Blume–Emery–Griffiths model on the diamond lattice, with J₁, J₂, J₃, K₁, h and D

The infinite diamond lattice has sites (0,0,0), (1,1,1), repeated with periods (2,2,0), (2,0,2) and (0,2,2), with metric R² = x² + y² + z². Each site has a spin S = 0 or ±1, and H = Σ J SᵢSⱼ + Σ K Sᵢ²Sⱼ² + Σ D Sᵢ² − Σ h Sᵢ, counting each pair once, with couplings labelled by symmetry class.

class | R² | example | pairs per site
1 | 3 | (0,0,0) to (1,1,1) | 2
2 | 8 | (0,0,0) to (2,2,0) | 6
3 | 11 | (0,0,0) to (−3,1,1) | 6

Bound the ground-state energy per site, E₀, for (J₁, J₂, J₃, K₁, h, D) = (4, 1, −1, −2, 15, 5), (5, 1, 1, 4, 5, −1) and (−4, 2, −1, 2, 15, 15).

With spatial averages M = ⟨S⟩, Q = ⟨S²⟩, C = ⟨SᵢSⱼ⟩ and X = ⟨Sᵢ²Sⱼ²⟩, the energy per site is E = 2J₁C₁ + 6J₂C₂ + 6J₃C₃ + 2K₁X₁ − hM + DQ. An inequality that holds in every state of a small cluster can be averaged over all the cluster's symmetry images. That makes it a linear constraint on these moments in any configuration, periodic or not. Below, a, b, c, … are the values on a cluster's sites, in order, and brackets give the classes of their pairs. Each step adds a constraint that the last optimum violates, and minimizes E again. The steps were picked from a wider search, with the final certificate known.

For (4, 1, −1, −2, 15, 5), E = −15M + 5Q + 8C₁ + 6C₂ − 6C₃ − 4X₁. Term by term, E ≥ −39 at the moments (M, Q, C₁, C₂, C₃, X₁) = (1, 0, −1, −1, 1, 1).
On the site a (0,0,0), the integer N = a has ⟨N⟩ = M and ⟨N²⟩ = Q, so N(N−1) ≥ 0 gives L₁ = −M + Q ≥ 0. It was −1 at the last optimum; now linear programming gives E ≥ −34 at (1, 1, −1, −1, 1, 1).
On (0,0,0), (2,2,0) [in class 2], (a+b−1)(a+b−2) ≥ 0 gives L₂ = 1 − 3M + Q + C₂ ≥ 0. It was −2; now E ≥ −24 at (1/3, 1, −1, −1, 1, 1).
On (0,0,0), (1,1,1) [in class 1], (a+b)(a+b−1) ≥ 0 gives L₃ = −M + Q + C₁ ≥ 0. It was −1/3; now E ≥ −64/3 at (1/3, 1, −2/3, −1, 1, 1).
On the sites of L₂, (a+b)(a+b−1) ≥ 0 gives L₄ = −M + Q + C₂ ≥ 0. It was −1/3; now E ≥ −39/2 at (1/2, 1, −1/2, −1/2, 1, 1).
On the sites of L₃, −a − b + a² + b² + ab − a²b² ≥ 0 in all 3² states, so L₅ = −2M + 2Q + C₁ − X₁ ≥ 0. It was −1/2; now E ≥ −19 at (0, 1, −1, −1, 1, 1).
On the tetrahedron a (3,1,−1), b (2,−2,0), c (0,0,0), d (2,0,2), add these lines, whose means follow the arrows:
  a − (b + c + d) → −2M
  bc + bd + cd → 3C₂
  −(ab + ac + ad) → −3C₃
Over 3⁴ states the least sum is −2, so L₆ = 2 − 2M + 3C₂ − 3C₃ ≥ 0. It was −4; now E ≥ −11 at (0, 1, −1, −1, −1/3, 1).
On the centred tetrahedron a (0,0,0), b (2,2,0), c (1,1,1), d (2,0,2), e (0,2,2), add:
  −4(a + b + c + d + e) → −20M
  4c² + a² + b² + d² + e² → 8Q
  2(ac + bc + cd + ce) → 8C₁
  2(ab + ad + ae + bd + be + de) → 12C₂
  −(a²c² + b²c² + c²d² + c²e²) → −4X₁
Over 3⁵ states the least sum is −4, so L₇ = 1 − 5M + 2Q + 2C₁ + 3C₂ − X₁ ≥ 0. It was −3, but (0, 1, −1, 0, 2/3, 1) still reaches −11.
On the tetrahedron a (0,0,0), b (2,2,0), c (3,−1,1), d (1,1,1), add:
  2c − 2(a + b + d) → −4M
  2d² + a² + b² → 4Q
  2(ad + bd) → 4C₁
  2ab − 2cd → 0, in class 2
  −2(ac + bc) → −4C₃
  −(a²d² + b²d²) → −2X₁
Over 3⁴ states the least sum is −2, so L₈ = 1 − 2M + 2Q + 2C₁ − 2C₃ − X₁ ≥ 0. It was −4/3; now E ≥ −143/16 at (13/16, 1, −1/8, 7/16, 9/16, 0).
On the sites of L₃, −a² − b² + a²b² ≥ −1 in all 3² states, so L₉ = 1 − 2Q + X₁ ≥ 0. It was −1; now E ≥ −17/2 at (1/2, 1, 0, 1/6, 1/2, 1).
The certificate is E + 17/2 = (7/4)L₅ + (3/4)L₆ + (5/4)L₇ + (15/8)L₈ + (7/8)L₉ + 3(1 − Q), in which no term is negative. From above, a search of periodic cells suggests S = −1 at (0,0,0), (1,5,1); otherwise S = +1, with periods (2,0,2), (2,4,−2), (−2,4,2) (8-site cell). Per cell SᵢSⱼ sums to 0 over 16, 8 over 48 and 24 over 48 pairs, which matches the optimum, so E₀ = −17/2.
Relative to the ordering energy (a uniformly random configuration’s energy minus this one’s), 14/9 + 17/2 = 181/18, the gap went 303%, 254%, 154%, 128%, 109%, 104%, 25%, 25%, 4.4%, 0, and dropping one constraint reopens it to 4.4% (L₅), 12% (L₆), 25% (L₇), 25% (L₈) or 4.4% (L₉). For general couplings the multipliers are (5h − 12J₁ − 26J₂ − 6J₃)/4 on L₅, (h − 4J₁ − 2J₂ − 6J₃)/4 on L₆, (4J₁ + 10J₂ + 6J₃ − h)/4 on L₇, (12J₁ + 6J₂ − 6J₃ − 3h)/8 on L₈, (16K₁ + 5h − 4J₁ − 26J₂ − 6J₃)/8 on L₉ and −4K₁ − D on (1 − Q). Varying h alone, the proof holds for 68/5 ≤ h ≤ 20. Above 20 the structure is beaten by S = +1 everywhere, with moments (1, 1, 1, 1, 1, 1).

For (5, 1, 1, 4, 5, −1), E = −5M − Q + 10C₁ + 6C₂ + 6C₃ + 8X₁. With L₁ to L₉, E ≥ −39/2 at (−3/5, 1/2, −1, −1, −1, 0).
On the sites of L₃, ab + a²b² ≥ 0 in all 3² states, so L₁₀ = C₁ + X₁ ≥ 0. It was −1; now E ≥ −12 at (−3/5, 1, −1, −1, −1, 1).
On (0,0,0), (2,2,0), (3,−1,1) [ab in class 2; ac, bc in 3], (a+b+c)(a+b+c−1) ≥ 0 gives L₁₁ = −3M + 3Q + 2C₂ + 4C₃ ≥ 0. It was −6/5; now E ≥ −51/5 at (−3/5, 1, −1, −1, −7/10, 1).
On (0,0,0), (2,2,0), (1,1,1) [ac, bc in 1; ab in 2], (a+b+c)(a+b+c+1) ≥ 0 gives L₁₂ = 3M + 3Q + 4C₁ + 2C₂ ≥ 0. It was −24/5; now E ≥ −165/26 at (3/26, 23/26, −10/13, 1/26, −31/52, 10/13).
On the sites of L₁₂, (a+b+c)(a+b+c−1) ≥ 0 gives L₁₃ = −3M + 3Q + 4C₁ + 2C₂ ≥ 0. It was −9/13; now E ≥ −6 at (0, 1, −1, 1/2, −1, 1).
On the sites of L₁₁, (2a+2b+3c)(2a+2b+3c−1) ≥ 0 gives L₁₄ = −7M + 17Q + 8C₂ + 24C₃ ≥ 0. It was −3; now E ≥ −60/11 at (0, 8/11, −5/11, −2/11, −5/11, 5/11).
On a (1,−1,−1), b (3,1,−1), c (0,0,0), d (2,2,0), e (3,−1,1), f (2,0,2) [ac, bd, ef in 1; ab, ae, be, cd, cf, df in 2; ad, af, bc, bf, ce, de in 3], N = a+b+c+d+e+f has ⟨N⟩ = 6M and ⟨N²⟩ = 6Q + 6C₁ + 12C₂ + 12C₃, so N(N−1) ≥ 0 gives L₁₅ = −M + Q + C₁ + 2C₂ + 2C₃ ≥ 0. It was −1; now E ≥ −3 at (9/20, 11/20, −1/10, 3/20, −3/20, 1/10).
The certificate is E + 3 = 2L₃ + 3L₉ + 5L₁₀ + 3L₁₅. Take S = −1 where x ≡ 1 mod 2; otherwise S = +1 (2-site cell). Per cell SᵢSⱼ sums to −4 over 4, 12 over 12 and −12 over 12 pairs, and the moments are (0, 1, −1, 1, −1, 1), so E₀ = −3.
Relative to the ordering energy, 26/9 + 3 = 53/9, the gap went 280%, 153%, 122%, 57%, 51%, 42%, 0, and dropping one constraint reopens it to 40% (L₉), 50% (L₁₀) or 42% (L₁₅). Dropping just L₃ costs nothing.

For (−4, 2, −1, 2, 15, 15), E = −15M + 15Q − 8C₁ + 12C₂ − 6C₃ + 4X₁. With L₁ to L₁₅, E ≥ −12 at (0, 0, 1, 0, 2/3, 0).
On the sites of L₃, (b−a)(b−a−1) ≥ 0 gives L₁₆ = Q − C₁ ≥ 0. It was −1; now E ≥ −6 at (1/2, 1/2, 1/2, 0, 1/3, 0).
On the sites of L₃, −ab + a²b² ≥ 0 in all 3² states, so L₁₇ = −C₁ + X₁ ≥ 0. It was −1/2; now E ≥ −4 at (1/2, 1/2, 1/2, 0, 1/3, 1/2).
On the regular tetrahedron a (0,0,0), b (−2,2,0), c (−2,0,2), d (0,2,2) [all pairs in class 2], N = a+b+c+d has ⟨N⟩ = 4M and ⟨N²⟩ = 4Q + 12C₂, so (N−1)(N−2) ≥ 0 gives L₁₈ = 1 − 6M + 2Q + 6C₂ ≥ 0. It was −1, but (1/4, 1/4, 1/4, 0, 1/2, 1/4) still reaches −4.
On a (1,−1,−1), b (3,1,−1), c (0,0,0), d (2,2,0), e (3,−1,1), f (1,1,1), g (2,0,2) [ac, bd, cf, df, eg, fg in 1; ab, ae, af, be, bf, cd, cg, dg, ef in 2; ad, ag, bc, bg, ce, de in 3], N = a+b−c−d+e+f−g has ⟨N⟩ = M and ⟨N²⟩ = 7Q − 12C₁ + 18C₂ − 12C₃, so N(N−1) ≥ 0 gives L₁₉ = −M + 7Q − 12C₁ + 18C₂ − 12C₃ ≥ 0. It was −15/2; now E ≥ −1 at (1/2, 1/2, 0, 1/6, 1/2, 0).
On the centred tetrahedron a (0,0,0), b (2,2,0), c (1,1,1), d (2,0,2), e (0,2,2) [ac, bc, cd, ce in 1; ab, ad, ae, bd, be, de in 2], N = a+b+c+d+e has ⟨N⟩ = 5M and ⟨N²⟩ = 5Q + 8C₁ + 12C₂, so (N−1)(N−2) ≥ 0 gives L₂₀ = 2 − 15M + 5Q + 8C₁ + 12C₂ ≥ 0. It was −1; now E ≥ −11/14 at (4/7, 4/7, 1/7, 3/14, 13/28, 1/7).
On a (−1,1,−1), b (0,0,0), c (−2,2,0), d (2,2,0), e (−1,−1,1), f (1,1,1), g (−1,3,1), k (−2,0,2), l (2,0,2), m (0,2,2), o (−1,1,3), add:
  c + k − (b + m) − 2(d + f + l) → −6M
  3(b² + c² + k² + m²) + 2(a² + d² + e² + f² + g² + l² + o²) → 26Q
  2(df + fl) − 2(ac + bf + cg + ek + fm + ko) − 4(ab + be + gm + mo) → −24C₁
  6bm + 4(ag + bc + bk + ck + cm + eo + km) + 2(ae + af + bd + bl + dl + dm + ef + fg + fo + go + lm) → 56C₂
  −2(ad + dg + el + lo) − 4(ak + am + bg + bo + ce + cf + co + em + fk + gk) → −48C₃
  2(ao + eg) − 2(cd + kl) → 0, in a further class 4, with R² = 16
Over 3¹¹ states the least sum is 0, so L₂₁ = −3M + 13Q − 12C₁ + 28C₂ − 24C₃ ≥ 0. It was −8/7; now E ≥ −17/26 at (4/13, 4/13, 1/13, 1/26, 7/52, 1/13).
The certificate is E + 17/26 = (133/13)L₁ + 4L₁₇ + (1/2)L₁₈ + (7/26)L₁₉ + (1/13)L₂₀ + (3/26)L₂₁. Take S = +1 at (0,0,0), (3,3,1); otherwise S = 0, with periods (4,0,0), (0,4,0), (0,0,4) (8-site cell). Per cell SᵢSⱼ sums to 1 over 16, 0 over 48 and 3 over 48 pairs, and the moments are (1/4, 1/4, 1/16, 0, 1/16, 1/16), so −17/26 ≤ E₀ ≤ −5/8. The gap, (3/26)·(1/4) = 3/104, comes from L₂₁ = 1/4. The search did not close it.
Relative to the ordering energy, 106/9 + 5/8 = 893/72, the gap went 92%, 43%, 27%, 27%, 3.0%, 1.3%, 0.23%, and dropping one constraint widens it to 11% (L₁₇), 1.3% (L₁₈), 2.5% (L₁₉), 0.34% (L₂₀) or 1.3% (L₂₁). Dropping just L₁ costs nothing. The simpler choice of S = +1 where y ≡ 0, 1 mod 4; otherwise S = 0 (4-site cell) has moments (1/2, 1/2, 1/4, 1/6, 1/4, 1/4), so the certificate's nonzero terms are L₂₀ = 1 and L₂₁ = 2/3, and it lies (1/13)·1 + (3/26)·(2/3) = 2/13 above the lower bound.

The searches whose results were kept took 2 s.